Two-sided bounds on the ionization energies of methylglyoxal

Methylglyoxal, C₃H₄O₂, has the SMILES CC(=O)C=O, whose order numbers its heavy atoms. The conformer taken has these (x, y, z) in Å and their images under x → −x: C1 (0, −0.67, 0.96), C2 (0, −0.36, −0.51), O3 (0, −1.19, −1.40), C4 (0, 1.12, −0.92), O5 (0, 2.03, −0.12), H on C1 (0.88, −0.22, 1.44), H on C1 (0, −1.75, 1.12), H on C4 (0, 1.27, −2.02). Ĥ is the Coulomb Hamiltonian of 8 electrons (30 more are frozen) in 8 orbitals: 2a″² 15a′² 3a″² 16a′² of Hartree–Fock (RHF) in cc-pVDZ, and the span of their 4 most occupied MP2 natural virtuals. Its rounded integrals define a finite-basis problem, not the continuum one. Energies are in eV, with totals counted from E(RHF) = −265.661 Eh. The Fock levels are 2a″ −14.97 (41% on O5), 15a′ −13.85, 3a″ −13.83 (48% on O3), 16a′ −11.43 (32% on O3), 4a″ 5.30 (30% on C4), 5a″ 11.60 (36% on C2), 17a′ 23.21 and 18a′ 25.20. Percentages are uncertified weights of orbitals on atoms and, below, of vectors in excitations i → a of the RHF determinant (only the largest are listed).

ψ is the lowest of 900 ¹A′ states (in Cs). Bound the vertical ionization energies I₁ ≤ I₂ ≤ …, counted within each symmetry, to ²A′ and ²A″ states of C₃H₄O₂⁺ in the same orbitals, with trial spaces of up to n + 1 holes and n particles (1h, 2h1p, …) and sharp floors under higher levels. Bounds are rounded outwards. Widths are taken from the printed bounds; other table entries, intermediate steps and diagnostics use unrounded values.

As exceptions, the intervals for I + ε and comparisons between bounds come from the printed numbers. In the tables, the Ritz value θ₁ is an upper bound, and so is rounded up.

A converged Temple bound fixes ψ's energy at −2.1893. Counted from there, Ritz values θ_j are upper bounds on I_j. Let W be the Gram matrix of their residuals, with W₁₁ = σ₁². Let β_m be level m + 1, rounded down after an untimed diagonalization and proved by a Cholesky factorization, so that I_(m+1) ≥ β_m. If θ_m < β_m, the eigenvalues of the m×m matrix θ_j δ_jk − W_jk/√((β_m − θ_j)(β_m − θ_k)) are lower bounds on I₁ to I_m (Lehmann; Temple for m = 1).

²A′ has 1176 states, beginning with 91% 16a′ hole, 88% 15a′ hole, 59% 3a″ 16a′ → 4a″ and 49% 2a″ 16a′ → 4a″, and β₁ = 12.77, β₂ = 18.63 and β₃ = 19.46. The bare 16a′ hole has θ = 11.429 + 2.189, and 27% of its variance is from 2h1p terms; its largest part is 8.9% 15a′ 3a″ → 4a″. At 3h2p, θ₁ = 10.896, θ₂ = 12.951, W₁₁ = 9.675, W₂₂ = 11.20 and |W₁₂| = 0.8062. Temple gives I₁ ≥ 10.896 − 9.675/(12.77 − 10.896) ≈ 5.73. For m = 2 the diagonal is 10.896 − 9.675/7.734 = 9.65 and 12.951 − 11.20/5.679 = 10.98, and the coupling 0.8062/√(7.734×5.679) = 0.122, so I₁ ≥ 9.63 and I₂ ≥ 10.98.
space | size | ms | θ₁ | σ₁ | I₁ ≥ (m = 1) | I₁ ≥ (m = 2) | I₁ ≥ (m = 3) | I₂ without β₁
1h | 2 | 2 | 13.62 | 10.3 | – | −27.07 | – | [−7.67, 16.04]
2h1p | 34 | 2 | 12.42 | 8.24 | −181 | 1.03 | – | [1.49, 14.24]
3h2p | 206 | 4 | 10.90 | 3.11 | 5.73 | 9.63 | −63.10 | [10.98, 12.96]
4h3p | 588 | 23 | 10.80 | 1.75 | 9.24 | 10.40 | 10.43 | [12.43, 12.81]
5h4p | 970 | 94 | 10.754 | 0.477 | 10.640 | 10.724 | 10.727 | [12.729, 12.774]
6h5p | 1142 | 150 | 10.7514 | 0.160 | 10.7387 | 10.7481 | 10.7484 | [12.7674, 12.7704]
At 2h1p, m = 2 is 17 times as tight as Temple. At 3h2p, m = 3 is 14 times looser than Temple.

²A″ has 1176 states, beginning with 92% 3a″ hole, 91% 2a″ hole, 79% 16a′² → 4a″ and 94% 15a′ 16a′ → 4a″, and β₁ = 14.72, β₂ = 16.67 and β₃ = 18.00. The bare 3a″ hole has θ = 13.832 + 2.189, and 26% of its variance is from 2h1p terms; its largest part is 9.2% 15a′ 3a″ 16a′ → 17a′ 18a′. At 3h2p, Temple gives I₁ ≥ 13.775 − 2.705²/(14.72 − 13.775) ≈ 6.03.
space | size | ms | θ₁ | σ₁ | I₁ ≥ (m = 1) | I₁ ≥ (m = 2) | I₁ ≥ (m = 3) | I₂ without β₁
1h | 2 | 2 | 16.03 | 9.49 | – | – | – | ≤ 17.17
2h1p | 34 | 2 | 14.95 | 7.50 | – | −156 | – | [−17.13, 16.27]
3h2p | 206 | 4 | 13.78 | 2.71 | 6.03 | 10.58 | −23.15 | [11.99, 14.84]
4h3p | 588 | 20 | 13.70 | 1.42 | 11.73 | 12.92 | 13.19 | [14.04, 14.76]
5h4p | 970 | 90 | 13.669 | 0.393 | 13.521 | 13.617 | 13.633 | [14.686, 14.731]
6h5p | 1142 | 150 | 13.6674 | 0.113 | 13.6552 | 13.6631 | 13.6644 | [14.7244, 14.7292]
At 5h4p, m = 3 is 4.1 times as tight as Temple. At 3h2p, m = 3 is 4.8 times looser than Temple.

The best bounds, including those from β, compare with Koopmans' theorem (ε is the Fock level, as rounded) as follows, for the distinct tabulated levels enclosed to within 2 eV:
state | largest part | I | width/I | Koopmans' −ε | I + ε
1 ²A′ | 91% 16a′ hole | [10.7484, 10.7514] | 0.028% | 11.43 | [−0.6816, −0.6786]
2 ²A′ | 88% 15a′ hole | [12.77, 12.7704] | 0.0031% | 13.85 | [−1.0800, −1.0796]
1 ²A″ | 92% 3a″ hole | [13.6644, 13.6674] | 0.022% | 13.83 | [−0.1656, −0.1626]
2 ²A″ | 91% 2a″ hole | [14.7244, 14.7292] | 0.033% | 14.97 | [−0.2456, −0.2408]

So 2 ²A′ lies at least 0.8940 eV below 1 ²A″, against Koopmans' order.